A spin glass with local fields on the triangular tube, repeating every 21 sites

The infinite triangular tube has sites (0,0,0), (0,1,0), (0,0,1), repeated with period (1,0,0), with metric R² = x² + y² + yz + z². Spins σ = ±1 have H = −Σ J σσ′ − Σ η σ, with bonds on the pairs at R² = 1. The couplings have period (7,0,0). A cell's sites are a (0,0,0), b (1,0,0), c (2,0,0), d (3,0,0), e (4,0,0), f (5,0,0), g (6,0,0), h (0,1,0), i (1,1,0), j (2,1,0), k (3,1,0), l (4,1,0), m (5,1,0), n (6,1,0), o (0,0,1), p (1,0,1), q (2,0,1), r (3,0,1), s (4,0,1), t (5,0,1), u (6,0,1). Two letters name a bond, which may cross into the next cell. Unless listed, J = 1 and η = 0.

Sample 1: J = −1 on cq, dr, mn; η = −1 on p; η = 1 on h, s, t; η = −2 on r; η = 2 on a, d, n, o.
Sample 2: J = −1 on ab, ag, bp, cd, cj, ft, gn, hn, ho, kr, lm, ls, rs; η = −1 on q, t; η = 1 on g, o; η = −2 on f, h, l, u; η = 2 on e, m, p.
Sample 3: J = −1 on ab, ao, cd, dr, el, mn; η = 1 on b, r; η = −2 on c, k, t; η = 2 on j.
Sample 4: J = −1 on ab, bi, dr, es, hi, pq; η = −1 on b, e, t; η = 1 on h, l; η = −2 on g, i, q; η = 2 on n, r, s.

Bound each sample's ground-state energy per cell, E₀, over all configurations of the infinite lattice.

Per cell, E = −S + 2W, where S is the sum of the strengths |J| and |η|, and W is that sum over the broken (positive) terms. A loop with a negative product of J, or a path [a…b] with a negative product of J and its two end fields, must break one of these terms. If such loops and paths are weighted so that those through each term add to at most its strength, their total weight is at most W. Those tried here repeat no letter, paths have at most 6 terms, and loops must close in the infinite lattice.

Sample 1 has S = 56. Its shortest candidates have 3 terms ([op], [rs], cjq, dkr), and the best weights give W ≥ 4. Breaking cj, dk, op, rs in every cell would pay for these, but gives bcqp no break. Allowing up to 4, 5 terms (16, 54 candidates) gives 5, 6.
The certificate puts weight 1 on cjq, dkr, [rs], fgnm, [abp], [opqr]. So E₀ ≥ −56 + 2·6 = −44.
Setting σ = +1 on the whole cell breaks cq, dr, mn, p, r (a single letter is a field), so W = 6 and E₀ = −44. The shortest loops and paths proved 67% of W.

Sample 2 has S = 60. Its shortest candidates have 3 terms ([ef], [el], [fg], [fm], [ft], [gu], [mt], [ou], [pq], aho, bip, cjq, dkr, els, fmt, gnu), and the best weights give W ≥ 11. Breaking ah, bi, cj, dk, el, gu, mt, ou, pq, f in every cell would pay for these, but gives cdrq no break. Allowing up to 4, 5 terms (49, 106 candidates) gives 14, 15.
The certificate puts weight 1 on aho, [el], [fm], [mt], [ou], [pq], bcji, [hip]; 1/2 on gnu, [ef], [fg], cdrq, desr, efts, fgut, jkrq, klsr, [gnh], [hnu], cdkjq, [edkl], [lstu]. So E₀ ≥ −60 + 2·15 = −30.
Setting σ = −1 only on b, c, f, g, h, l, q, r breaks ah, bi, dr, ef, el, fm, gu, hi, jq, kl, pq, g, t, u, so W = 15 and E₀ = −30. The shortest loops and paths proved 73% of W. A ground state can break terms with spare strength only at zero density, and here these are ab, ag, bp, lm, mn, op.

Sample 3 has S = 52. Its shortest candidates have 3 terms ([bc], [cj], [jk], [kr], aho, dkr, els), and the best weights give W ≥ 6. Breaking ah, bc, cj, el, jk, kr in every cell would pay for these, but gives aguo no break. Allowing up to 4, 5, 6 terms (20, 49, 115 candidates) gives 9, 9, 10.
The certificate puts weight 1 on aho, [cj], [jk], [kr], dklsr, elmts, fgunm, abihng, [bpout], [cdeft]. So E₀ ≥ −52 + 2·10 = −32.
Setting σ = +1 only on a, d breaks ag, ah, de, dk, el, mn, b, j, r, so W = 10 and E₀ = −32. The shortest loops and paths proved 60% of W. Strength is spare on bc, cq, ij, ip, jq, pq, qr.

Sample 4 has S = 59. Its shortest candidates have 3 terms ([bi], [el], [gn], [qr], [st], bip, dkr, els), and the best weights give W ≥ 6. Breaking bi, dk, el, gn, qr, st in every cell would pay for these, but gives abpo no break. Allowing up to 4, 5 terms (32, 100 candidates) gives 10, 11.
The certificate puts weight 1 on dkr, els, [bi], [gn], [qr], [st], bcqp, hipo, [gah], [efmn], [ijkl]. So E₀ ≥ −59 + 2·11 = −37.
Setting σ = −1 only on b, c, d, e, i, j, p, q breaks bi, dk, ef, el, jk, op, pq, qr, g, t, so W = 11 and E₀ = −37. The shortest loops and paths proved 55% of W. Strength is spare on ab, ao, cd, cj, de, fg, ft, gu, hn, jq, lm, mt, nu, ou, rs, tu, q, r, s.

All this took 2 s.